Is there a gap in a qubit chain with the move 011 ↔ 101?

Each site of an infinite chain has the states |0⟩, |1⟩, and H = Σhᵢ, where hᵢ acts on 3 consecutive sites as P₁ + P₂, with orthogonal projectors on
P₁: 3|011⟩ − |101⟩
P₂: |001⟩
Bound Δ, the infimum of the positive spectrum over all finite defects and domain walls between zero-energy states.

All bounds are rounded outwards (lower ones down, upper ones up). The percentage width comes from the printed bounds.

The moves conserve the count N(1). Up to period 3, the repeating patterns on which no term acts are 0 and 1.

Upper bounds. H maps a finite defect in such patterns only to other shapes and positions of it, and any positive level among these is at least Δ (z is the Bloch phase per step, tried at ±1). A search of hundreds of defects for low levels gave these examples:
- …000 11001 000… and …000 101001 000… form a closed class, which stays in place. On it 10H = [[29,−3], [−3,21]]. Here the lowest level is 2.
- …000 1 000… cannot move. On it H = 1.
- …111 0 111… only hops, in steps of 1. On it 10H = 10 − 3z − 3z⁻¹. At z = 1 this is 2/5.
- …111 0011 000… reaches more than 1000 shapes. Keeping 3, 10, 40, 200, 1000 of them, always adding the narrowest neighbour (widths up to 5, 7, 11, 22, 47), and minimizing ⟨H²⟩/⟨H⟩, which ignores zero modes, gives Δ ≤ 0.249, 0.0546, 0.0454065, 0.0454059, 0.0454059.

On 4 sites, h₁+h₂ splits the strings on which it acts into connected classes:
0001 (and 2 more with this spectrum): 1
0011 0101: [[19,−3], [−3,1]]/10, characteristic polynomial 10x² − 20x + 1, eigenvalues (10 − 3√10)/10, (10 + 3√10)/10
0110 1010: [[9,−3], [−3,1]]/10, eigenvalues 0, 1
0111 1011 1101: [[9,−3,0], [−3,10,−3], [0,−3,1]]/10, eigenvalues 0, 7/10, 13/10

On 5 sites, h₁+h₂+h₃ has these classes:
00001 (and 6 more with this spectrum): 1
00011 00101: [[19,−3], [−3,11]]/10, eigenvalues 1, 2
00110 01010: [[19,−3], [−3,1]]/10, characteristic polynomial 10x² − 20x + 1, eigenvalues (10 − 3√10)/10, (10 + 3√10)/10
00111 01011 01101 10011 10101: [[19,−3,0,0,0], [−3,10,−3,0,0], [0,−3,10,0,−3], [0,0,0,19,−3], [0,0,−3,−3,2]]/10, characteristic polynomial (x − 2)(10000x⁴ − 40000x³ + 50100x² − 20200x + 829), eigenvalues 0.0461, 0.717, 1.28, 1.95, …
01100 10100: [[9,−3], [−3,1]]/10, eigenvalues 0, 1
01110 10110 11010: [[9,−3,0], [−3,10,−3], [0,−3,1]]/10, eigenvalues 0, 7/10, 13/10
01111 10111 11011 11101: [[9,−3,0,0], [−3,10,−3,0], [0,−3,10,−3], [0,0,−3,1]]/10, characteristic polynomial x(x − 1)(50x² − 100x + 41), eigenvalues 0, (10 − 3√2)/10, 1, (10 + 3√2)/10

Lower bounds. Let εₘ be the least nonzero level of m consecutive terms with open ends. Terms more than 2 apart commute, so their products are ≥ 0, and ‖h‖ ≤ 1. Squaring the block and adding its translates, as Knabe did, then gives Δ ≥ (mεₘ − 2²)/(m − 2), which no length below makes positive. More flexibly, a semidefinite program makes Σᵢⱼhᵢhⱼ/(m − |i − j|) − γΣhᵢ/m + Y⊗1 − 1⊗Y ≥ 0 on the block, where Y acts on the excited states of m − 1 terms, within each class of strings that they connect. Over all translates Y cancels and only distant products are missing, so H² ≥ γH and Δ ≥ γ.
m | largest matrix | εₘ ≥ | in the class of | unknowns in Y | γ | seconds
3 | 5 | 0.0461 | 00111 | 10 | fails (≈ −0.085) | 0.04
4 | 9 | 0.0454 | 001111 | 38 | 0.0454058 | 0.1
5 | 14 | 0.0454 | 0011111 | – | not run | 0.02
6 | 28 | 0.0454 | 00111111 | – | not run | 0.06
7 | 48 | 0.0454 | 001111111 | – | not run | 0.3
8 | 90 | 0.0454 | 0011111111 | – | not run | 0.2
9 | 165 | 0.0454 | 00111111111 | – | not run | 0.3

What mattered at m = 4. Each version of that inequality is limited by a worst block state (uncertified), whose products at distance 0, 1, … add up to about the best γ, in units of its energy. With Y = 0 it has <1, 3, 48, 49% of its energy on successive terms, whereas Y forces equal shares.
version | % of its energy in the leading parts of h | products by distance | γ
Y = 0 | P₁: 52, P₂: 48 | 1.000, −1.240, −0.044, ≈0 | none
no products beyond distance 2 | P₁: 50, P₂: 50 | 1.0000, −0.9376, −0.0179 | 0.04454
full | P₁: 51, P₂: 49 | 1.0000, −0.9428, −0.0118, ≈0 | 0.0454058

So 0.0454058 ≤ Δ ≤ 0.0454059, a width of under 0.001% of the upper bound.